A two-dimensional donor in a lens-shaped cavity and an electric field

Hard parabolas keep an electron to r + z < 3 and r − z < 6, with H = −½∇² − 1/r − 0.2z, in effective atomic units. Enclose E, the lowest level that is odd in y, in the continuum (y, z) plane.

Bounds are rounded outwards (lower ones down, upper ones up), as are the least and greatest ratios before they are added. Gaps come from the printed numbers.

The cavity runs from z = −3 to 1.5, so the free atom gives E ≥ −2/9 − 0.3.

With ξ = r + z, η = r − z and ψ = y f(ξ)g(η), r(H − ε)ψ/ψ = α(ξ) + β(η) − 1, where
  αf = −ξf″ − 1.5f′ + (−0.05ξ² − ½εξ)f,
  βg = −ηg″ − 1.5g′ + (0.05η² − ½εη)g.
For positive f and g that vanish at the wall, min α + min β ≥ 1 proves E ≥ ε, and max α + max β ≤ 1 proves E ≤ ε, since (H − ε)ψ/ψ then has one sign (Barta). Put ξ = 3t in f and η = 6t in g, with derivatives in t from now on. When a quotient's numerator and denominator are expanded in t^j(1 − t)^(n − j), it is a weighted mean of the ratios of their coefficients.

At ε = 0.2:
  αf = −(1/3)t f″ − 0.5f′ − (0.3t + 0.45t²)f, and a finite α needs f″(1) = −(3/2)f′(1),
  f = (1 − t)(13 − 4t − t²) = 13 − 17t + 3t² + t³,
  α = (8.5 − 0.4t − 4.65t² + 2.1t³ + 0.45t⁴)/(13 − 4t − t²),
  with ratios 8.5/13 ≈ 0.654, 33.6/48 ≈ 0.700, 45.15/65 ≈ 0.695, 25.6/38 ≈ 0.674, 6/8 ≈ 0.750.
  6βg = −t g″ − 1.5g′ − (3.6t − 10.8t²)g, and a finite β needs g″(1) = −(3/2)g′(1),
  g = (1 − t)(12 − 12t + 2t² + 3t³ − t⁴) = 12 − 24t + 14t² + t³ − 4t⁴ + t⁵,
  β = (36 − 77.2t + 128.3t² − 109.3t³ + 10.8t⁴ + 36t⁵ − 10.8t⁶)/[6(12 − 12t + 2t² + 3t³ − t⁴)],
  with ratios 36/72 ≈ 0.500, 138.8/360 ≈ 0.386, 282.3/732 ≈ 0.386, 351.9/786 ≈ 0.448, 220.7/480 ≈ 0.460, 72.9/162 ≈ 0.450, 13.8/24 ≈ 0.575.
Since 0.65 + 0.38 > 1, E ≥ 0.2.

At ε = 0.4:
  αf = −(1/3)t f″ − 0.5f′ − (0.6t + 0.45t²)f,
  f = (1 − t)(13 − 4t − t²) = 13 − 17t + 3t² + t³,
  α = (8.5 − 4.3t − 3.45t² + 2.4t³ + 0.45t⁴)/(13 − 4t − t²),
  with ratios 8.5/13 ≈ 0.6538, 29.7/48 ≈ 0.6188, 34.65/65 ≈ 0.5331, 16.6/38 ≈ 0.4368, 3.6/8 ≈ 0.4500.
  3βg = −0.5t g″ − 0.75g′ − (3.6t − 5.4t²)g,
  g = (1 − t)(9 − 3t − 8t² + 8t³ − 2t⁴) = 9 − 12t − 5t² + 16t³ − 10t⁴ + 2t⁵,
  β = (9 − 10.9t − 3.1t² + 40.1t³ − 72t⁴ + 50.4t⁵ − 10.8t⁶)/[3(9 − 3t − 8t² + 8t³ − 2t⁴)],
  with ratios 9/27 ≈ 0.3333, 43.1/153 ≈ 0.2817, 77.4/336 ≈ 0.2304, 98.7/378 ≈ 0.2611, 55.7/237 ≈ 0.2350, 13.8/81 ≈ 0.1704, 2.7/12 ≈ 0.2250.
Since 0.654 + 0.334 < 1, E ≤ 0.4.

Polynomials fitted to flatten α and β do better, and are checked exactly. Numerical solutions guide the fits and each ε. The ranges are taken at ε ≈ E, and gaps are relative to the rise 0.518 above the free level. Degree 2 gave no enclosure.
degree | range of α | range of β | lower | upper | relative gap | seconds
3 | 0.040 | 0.21 | 0.22 | 0.64 | 0.81 | 0.2
4 | 0.024 | 0.11 | 0.25 | 0.37 | 0.23 | 0.09
6 | 1.2e-4 | 0.0030 | 0.2944 | 0.2971 | 0.0052 | 0.1
8 | 7.8e-8 | 8.6e-5 | 0.295783 | 0.295854 | 1.4e-4 | 0.1
11 | 1.1e-10 | 1.8e-7 | 0.29581847 | 0.29581863 | 3.1e-7 | 0.2
α and β approach the separation constants 0.6380 and 0.3620 (uncertified).

Varying the coefficient of z:
coefficient of z | lower | upper
0.2 | 0.02085 | 0.02086
0 | 0.17688 | 0.17689
−0.2 | 0.29581 | 0.29582
−0.4 | 0.38108 | 0.38109
E is concave in that coefficient, so at −0.2 the chords give −0.60 ≤ ⟨z⟩ ≤ −0.42.